A Schur complement for the spin-3/2 XXZ model on an open chain of three sites

The bonds ⟨ij⟩ are 1–2, 2–3. H = Σ J [SᵢˣSⱼˣ + SᵢʸSⱼʸ + Δ SᵢᶻSⱼᶻ], in the sector whose total Sᶻ is N below its maximum. Enclose the lowest eigenvalue E₀ for
  (a) N = 4; J = 4; Δ = 4
  (b) N = 4; J = 4; Δ = 1
  (c) N = 4; J = 4; Δ = 3

Bounds, including intermediate ones, are rounded outwards (lower ones down, upper ones up). Percentages come from the rounded numbers as printed.

(a) Turn site 2 by π about z, which reverses the sign of the transverse terms (Marshall). Label each site by its number m of steps down from Sᶻ = 3/2, and write each coefficient as ψ times the root of the product of the binomial coefficients C(3, m). No off-diagonal element is positive, so by Perron–Frobenius some ground state is nonnegative and has every symmetry. Up to the site permutation (1 3), the amplitudes (with their weights) are ψ₁ on 310 (6), ψ₂ on 301 (6), ψ₃ on 220 (18), ψ₄ on 211 (54), ψ₅ on 202 (9), ψ₆ on 130 (6), ψ₇ on 121 (27). The weight w counts the configurations that share an amplitude, times that product. H is symmetric for the squared norm Σ wψ², and ⟨H⟩ = Σ wψ(Hψ)/Σ wψ². On the amplitudes, H acts as
  (Hψ)₁ = −6ψ₂ − 12ψ₃
  (Hψ)₂ = −6ψ₁ − 24ψ₂ − 18ψ₄
  (Hψ)₃ = −4ψ₁ − 8ψ₃ − 12ψ₄ − 4ψ₆
  (Hψ)₄ = −2ψ₂ − 4ψ₃ − 4ψ₅ − 8ψ₇
  (Hψ)₅ = −24ψ₄ − 24ψ₅
  (Hψ)₆ = −12ψ₃ − 48ψ₆ − 18ψ₇
  (Hψ)₇ = −16ψ₄ − 4ψ₆ − 8ψ₇

Single out ψ₆, which has the lowest diagonal entry. Call its index a, and write Hₐₖ for the coefficient of ψₖ in (Hψ)ₐ. The block Q of the other amplitudes has no positive off-diagonal element. So for any positive vector u, it exceeds the diagonal matrix of the ratios dₖ = (Qu)ₖ/uₖ by a sum of squares. Eliminating those amplitudes then proves H ≥ E, if E is below every dₖ and Σₖ HₐₖHₖₐ/(dₖ − E) ≤ Hₐₐ − E. With u = (1, …, 1) the ratios are −18, −48, −24, −18, −48, −24, and E = −52.29 passes:
  48/(−24 + 52.29) + 72/(−24 + 52.29) ≤ 4.2418 ≤ −48 + 52.29 = 4.29.

With u = (1, 1, 3, 1, 1, 3) the ratios are −42, −48, −40/3, −42, −48, −40/3, and E = −51.18 passes:
  48/(−40/3 + 51.18) + 72/(−40/3 + 51.18) ≤ 3.1707 ≤ −48 + 51.18 = 3.18.

For an upper bound, ψ = (1, 1, 3, 1, 1, 29, 3) has Hψ = (−42, −48, −156, −42, −48, −1482, −156) and ⟨H⟩ = (−252 − 288 − 8424 − 2268 − 432 − 257868 − 12636)/(6 + 6 + 162 + 54 + 9 + 5046 + 243) ≤ −51.0618. Second-order perturbation theory, Hₐₐ − Σₖ HₐₖHₖₐ/(Hₖₖ − Hₐₐ), gives −48 − 6/5 − 9/5 = −51, provably too high.

Hence −51.18 ≤ E₀ ≤ −51.0618, a gap of 3.9% of the trial energy's depth below the best unsymmetrized configuration (at −48). Numerically (uncertified) E₀ ≈ −51.0856, so the lower bound has 80% of the slack.

(b) Now
  (Hψ)₁ = −6ψ₂ − 12ψ₃
  (Hψ)₂ = −6ψ₁ − 6ψ₂ − 18ψ₄
  (Hψ)₃ = −4ψ₁ − 2ψ₃ − 12ψ₄ − 4ψ₆
  (Hψ)₄ = −2ψ₂ − 4ψ₃ − 4ψ₅ − 8ψ₇
  (Hψ)₅ = −24ψ₄ − 6ψ₅
  (Hψ)₆ = −12ψ₃ − 12ψ₆ − 18ψ₇
  (Hψ)₇ = −16ψ₄ − 4ψ₆ − 2ψ₇

Single out ψ₆. With u = (3, 4, 4, 3, 4, 4) the ratios are −24, −24, −14, −24, −24, −14, and E = −24.01 passes:
  48/(−14 + 24.01) + 72/(−14 + 24.01) ≤ 11.9881 ≤ −12 + 24.01 = 12.01.

For an upper bound, ψ = (3, 4, 4, 3, 4, 10, 4) has Hψ = (−72, −96, −96, −72, −96, −240, −96) and ⟨H⟩ = (−1296 − 2304 − 6912 − 11664 − 3456 − 14400 − 10368)/(54 + 96 + 288 + 486 + 144 + 600 + 432) = −24. Second-order perturbation theory gives −12 − 24/5 − 36/5 = −24, within the bounds.

Hence −24.01 ≤ E₀ ≤ −24, a gap of 0.083% of the trial energy's depth below the best unsymmetrized configuration (at −12). Numerically E₀ ≈ −24.0000, so the lower bound has all of the slack.

(c) Now
  (Hψ)₁ = −6ψ₂ − 12ψ₃
  (Hψ)₂ = −6ψ₁ − 18ψ₂ − 18ψ₄
  (Hψ)₃ = −4ψ₁ − 6ψ₃ − 12ψ₄ − 4ψ₆
  (Hψ)₄ = −2ψ₂ − 4ψ₃ − 4ψ₅ − 8ψ₇
  (Hψ)₅ = −24ψ₄ − 18ψ₅
  (Hψ)₆ = −12ψ₃ − 36ψ₆ − 18ψ₇
  (Hψ)₇ = −16ψ₄ − 4ψ₆ − 6ψ₇

Single out ψ₆. With u = (1, 2, 2, 1, 2, 2) the ratios are −36, −30, −14, −36, −30, −14, and E = −40.53 passes:
  48/(−14 + 40.53) + 72/(−14 + 40.53) ≤ 4.5232 ≤ −36 + 40.53 = 4.53.

With u = (2, 3, 5, 2, 3, 5) the ratios are −39, −34, −62/5, −39, −34, −62/5, and E = −40.31 passes:
  48/(−62/5 + 40.31) + 72/(−62/5 + 40.31) ≤ 4.2996 ≤ −36 + 40.31 = 4.31.

For an upper bound, ψ = (1, 1, 3, 1, 1, 21, 3) has Hψ = (−42, −42, −118, −42, −42, −846, −118) and ⟨H⟩ = (−252 − 252 − 6372 − 2268 − 378 − 106596 − 9558)/(6 + 6 + 162 + 54 + 9 + 2646 + 243) ≤ −40.2034. Second-order perturbation theory gives −36 − 8/5 − 12/5 = −40, provably too high.

Hence −40.31 ≤ E₀ ≤ −40.2034, a gap of 2.5% of the trial energy's depth below the best unsymmetrized configuration (at −36). Numerically E₀ ≈ −40.2083, so the lower bound has 95% of the slack.